The 1sσ level of LiH³⁺ at R = 2.5 bohr

An electron in ℝ³ has H = −½Δ − 3/r_A − 1/r_B in atomic units, with A and B fixed 2.5 apart. In ξ = (r_A+r_B)/2.5 and η = (r_B−r_A)/2.5, 1sσ has axial angular momentum m = 0, no node in ξ and no node in η. We enclose the 1sσ eigenvalue E.

Bounds are rounded outwards (lower ones down, upper ones up). Gaps and percentages come from the printed numbers, unless stated otherwise.

At R = 0 the level is the 1s state of charge 4, at −8. At large R, 1sσ becomes A's n = 1 parabolic state with n₁ = 0, n₂ = 0, at −9/2. The multipole series −9/2 − 1/R estimates −4.90000, without proof.

With E = −(8/25)p², 2r_Ar_B(H−E) splits into
X = −∂(ξ²−1)∂ + p²(ξ²−1) − 10ξ on ξ > 1 and Y = −∂(1−η²)∂ + p²(1−η²) − 5η on |η| < 1.
Let α be X's lowest eigenvalue, and β Y's lowest. Both grow with p, and they cancel at the p of 1sσ. So any p and λ with α ≥ λ ≥ −β prove E ≥ −(8/25)p², and the reverse inequalities prove the reverse.

For a lower bound take p = 3.95 and λ = −2.4, and put ν = 10/2p = 100/79 and x = 7.9(ξ−1). Expand in Laguerre functions, f = e^(−x/2) Σ cₖLₖ(x). X is the diagonal 15.8(k+1/2) − ν(ν−1) − 10, plus D†D with D = x d/dx + x/2 − 21/79. D†D is a sum of squares that link neighbouring k. Dropping the squares that reach k ≥ 2 can only lower X + 2.4. It leaves a diagonal tail ≥ 31.5 and this form, exact in the proof and rounded here:
−0.03648c₀² + 15.76c₁² + (0.2658c₀ + c₁)².
Gaussian elimination, here and below on the exact form, gives the pivots 0.0342 (c₀), 14.7 (c₁). Each negative one counts an eigenvalue under λ, and with no negative pivot, α ≥ −2.4.

On series Σ (2l+1)uₗPₗ(η) of Legendre polynomials, Y − 2.4 has the form Σ [(2l+1)(l²+l−7.4)uₗ² + 5(l+1)(uₗ−uₗ₊₁)² + 15.6025(l+1)(l+2)(uₗ−uₗ₊₂)²/(2l+3)]. Dropping the squares that reach l ≥ 6 leaves a tail ≥ 34.6 and this symmetric 6×6 band matrix:
l | diagonal | to l+1 | to l+2 | pivot
0 | 8.002 | −5 | −10.40 | 8.00
1 | 17.52 | −10 | −18.72 | 14.4
2 | 55.15 | −15 | −26.75 | 22.7
3 | 120.6 | −20 | −34.67 | 37.8
4 | 185.1 | −25 | – | 48.8
5 | 308.3 | – | – | 136
With no negative pivot, β ≥ 2.4 and E ≥ −(8/25)(3.95)² ≥ −5.00.

For an upper bound keep every square, but set the coefficients with k ≥ 2 or l ≥ 6 to zero, which can only raise α and β. At p = 3.9, λ = −2.45 and ν = 50/39, X + 2.45 gives
−0.1116c₀² + 15.49c₁² + (0.2821c₀ + c₁)² + (−0.7179c₁)²,
which is about −0.032 at (c₀, c₁) = (1, 0), so α < −2.45. Y − 2.45 gives Σ [(2l+1)(l²+l−7.45)uₗ² + 5(l+1)(uₗ−uₗ₊₁)² + 15.21(l+1)(l+2)(uₗ−uₗ₊₂)²/(2l+3)], which is about −12 at (u₀, u₁, u₂, u₃, u₄, u₅) = (39, 28, 16, 7, 3, 1). So β < 2.45 and E < −4.86.

Keeping N Laguerre and L Legendre terms, and tuning p, gives these bounds on E. The spreads are the distances between the two bounds on α, and on β, at the true p.
N | L | α spread | β spread | lower | upper | gap/(−E) | time
0 | 0 | – | – | −17.5 | none | – | 5 ms
2 | 2 | 0.0001 | 10 | −14.4 | −3.5 | 222% | 7 ms
2 | 4 | 0.0001 | 2 | −6.67 | −4.74 | 39% | 7 ms
2 | 6 | 0.0001 | 0.07 | −4.942 | −4.897 | 0.92% | 6 ms
2 | 8 | 0.0001 | 0.0006 | −4.90121 | −4.90075 | 0.0094% | 7 ms
3 | 10 | 1×10⁻⁶ | 2×10⁻⁶ | −4.9007854 | −4.9007835 | 3.9×10⁻⁵% | 7 ms
4 | 12 | 2×10⁻⁸ | 3×10⁻⁹ | −4.900783661 | −4.900783646 | 3.1×10⁻⁷% | 7 ms
The first row, with no squares, solves 2p + 5/p − 25/p² = 15. With long cuts but one whole group of squares omitted, the bound is −11.9 without p²(1−η²) (143% too low), −5.36 without 5(1−η) (9.4% too low) and −4.943 without D†D (0.86% too low). The estimate −4.90000 was 0.016% too high.

Uncertified, the eigenfunctions of X and Y for 1sσ have ⟨ξ⟩ = 1.132, ⟨ξ²⟩ = 1.299, ⟨η⟩ = 0.865 and ⟨η²⟩ = 0.766. So ⟨1/r_A⟩ = (4/5)(1.132 + 0.865)/(1.299 − 0.766) = 3.00, ⟨1/r_B⟩ = (4/5)(1.132 − 0.865)/(1.299 − 0.766) = 0.401. Their unrounded values give ⟨−½Δ⟩ = 4.50 and, by the virial theorem, dE/dR = 0.16.

Changing B's charge at R = 2.5, cuts that reach a gap of 0.01% before rounding give:
Z_B | p | N | L | E
0 | 3.8 | 1 | 8 | [−4.5004, −4.4999]
0.25 | 3.8 | 2 | 8 | [−4.6004, −4.6000]
0.5 | 3.8 | 2 | 8 | [−4.7006, −4.7001]
0.75 | 3.9 | 2 | 8 | [−4.8009, −4.8004]
1 | 3.9 | 2 | 8 | [−4.9013, −4.9007]
1.25 | 4.0 | 2 | 8 | [−5.0017, −5.0012]
1.5 | 4.0 | 2 | 8 | [−5.1023, −5.1017]
The lowest m = 0 level is concave in Z_B, with slope −⟨1/r_B⟩, so the chords beside 1 prove 0.399 ≤ ⟨1/r_B⟩ ≤ 0.404.